Closed-form bounds for a benzenoid C₃₄H₂₀ hydrocarbon of eight rings in the Hubbard model

The molecule is C₃₄H₂₀, with the SMILES c1ccc2cc3c(ccc4c5c6ccccc6ccc5c5ccc6ccccc6c5c34)cc2c1. Its 34 carbons, numbered in that order, have one π orbital each, and the 41 bonds are 1–2–…–31, 32–33–34, 1–34, 4–33, 6–31, 7–32, 10–31, 11–20, 12–17, 21–30 and 24–29. The Hamiltonian is H = −t Σ hᵢⱼ + U Σ nᵢ↑nᵢ↓, where hᵢⱼ = Σσ (c†ᵢσ cⱼσ + h.c.) hops along a bond. Here t = 1 and U = 1, so energies are in units of t.

We bracket E₀, the lowest energy of this finite lattice model with 34 π electrons, from the bond graph and its spectrum. Working figures are rounded, while bounds come from interval arithmetic.

Bounds are rounded outwards (lower ones down, upper ones up), and working figures to the nearest. Gaps and percentages come from the printed bounds.

The graph is bipartite, with the 17 atoms 1, 3, 5, 7, 9, 11, 13, 15, 17, 19, 21, 23, 25, 27, 29, 31 and 33 on one sublattice and 17 on the other, so by Lieb's theorem the ground state has spin 0. Its adjacency matrix A has no zero eigenvalues, and the eigenvalues are ±x, where y = x² solves y¹⁷ − 41y¹⁶ + 758y¹⁵ − … − 2304 = 0. So x = 2.6342, 2.3717, 2.2993, 2.0566, 1.8715, 1.5935, 1.5514, 1.4571, 1.3251, 1.2754, 1.1546, 1 (twice), 0.8591, 0.6332, 0.5855 and 0.3878. Dropping the repulsion gives E₀ ≥ −2Σx ≥ −48.112.

At half filling the repulsion equals 0.5Σ(nᵢ − 1)². Give each atom all of its repulsion and half of each hop. Its d neighbours act as one orbital with hopping √d/2, so that star's lowest energy is 0.25 − √(0.0625 + d). With 20 of degree 2 and 14 of degree 3, E₀ ≥ −20×1.1862 − 14×1.5000 = −44.7240.

Langer and Mattis's bound splits H − 8.5 by spin, into two copies of Tσ + 0.25Σsᵢ(nᵢσ − ½), where Tσ is one spin's hopping and sᵢ = 2nᵢ,−σ − 1 = ±1 is conserved. With s the diagonal matrix of those signs, each is at least −½tr√(A² + 0.0625 − 0.25(As + sA)). Changing sign on one sublattice reverses only the last term, so by concavity it can be dropped:
E₀ ≥ 8.5 − tr√(A² + 0.0625) ≈ 8.5 − 2(2.6460 + 2.3848 + 2.3129 + 2.0717 + 1.8881 + 1.6130 + 1.5714 + 1.4784 + 1.3485 + 1.2997 + 1.1814 + 2×1.0308 + 0.8947 + 0.6808 + 0.6366 + 0.4614) = −40.5620, and the certified bound is E₀ ≥ −40.562.

Counting closed walks avoids the eigenvalues. From tr A² = 82, Jensen's inequality gives E₀ ≥ 8.5 − 34√(41/17 + 0.0625) ≥ −44.982. The graph has 41 bonds, 62 two-bond paths, 96 three-bond paths, 14 three-armed stars and eight 6-cycles, so tr A⁴ = 2×41 + 4×62 = 330 and tr A⁶ = 2×41 + 12×62 + 6×96 + 12×14 + 12×8 = 1666. The Gauss rule with these moments of y = x² has nodes at the roots of 281y² − 1849y + 1732, 1.1312 and 5.4489, with weights 23.9160 and 10.0840. It can only overestimate √(y + 0.0625), whose fourth derivative is negative, so E₀ ≥ −41.304, which recovers 83% of the 4.420 that Jensen lost.

From above, the free determinant has double occupancy 1/4 on each atom, so E₀ ≤ 8.5 − 2Σx ≤ −39.611.

The free determinant Φ can also be mixed with Σ(nᵢ↑ − ½)(nᵢ↓ − ½)Φ. Φ's bond orders pᵢⱼ = (sign A)ᵢⱼ run from 0.467 on 20–21 to 0.764 on 8–9. Before rounding, they have Σp⁴ = 5.697 over all pairs and Σp³ = 8.850 over bonds. By Wick's theorem the new state has norm² v = (34 + 2×5.697)/16 = 2.837, and lies (48.112 + 2×8.850)/(4v) = 5.799 above Φ. This two-state mixture has about −39.612 + 2.8995 − √(2.8995² + v), and gives E₀ ≤ −40.065.

With the two-state mixture, −40.562 ≤ E₀ ≤ −40.065, a gap of 1.2% of that state's binding energy from separate atoms. The ground state is also a trial state at any other U′, with energy E₀ + (U′ − 1)D, where D = Σ⟨nᵢ↑nᵢ↓⟩. Langer and Mattis's bound is −48.112 at U′ = 0 and −34.673 at U′ = 2, so (−34.673 + 40.065)/1 ≤ D ≤ (−40.065 + 48.112)/1. The mean double occupancy D/34 therefore lies between 0.158 and 0.237.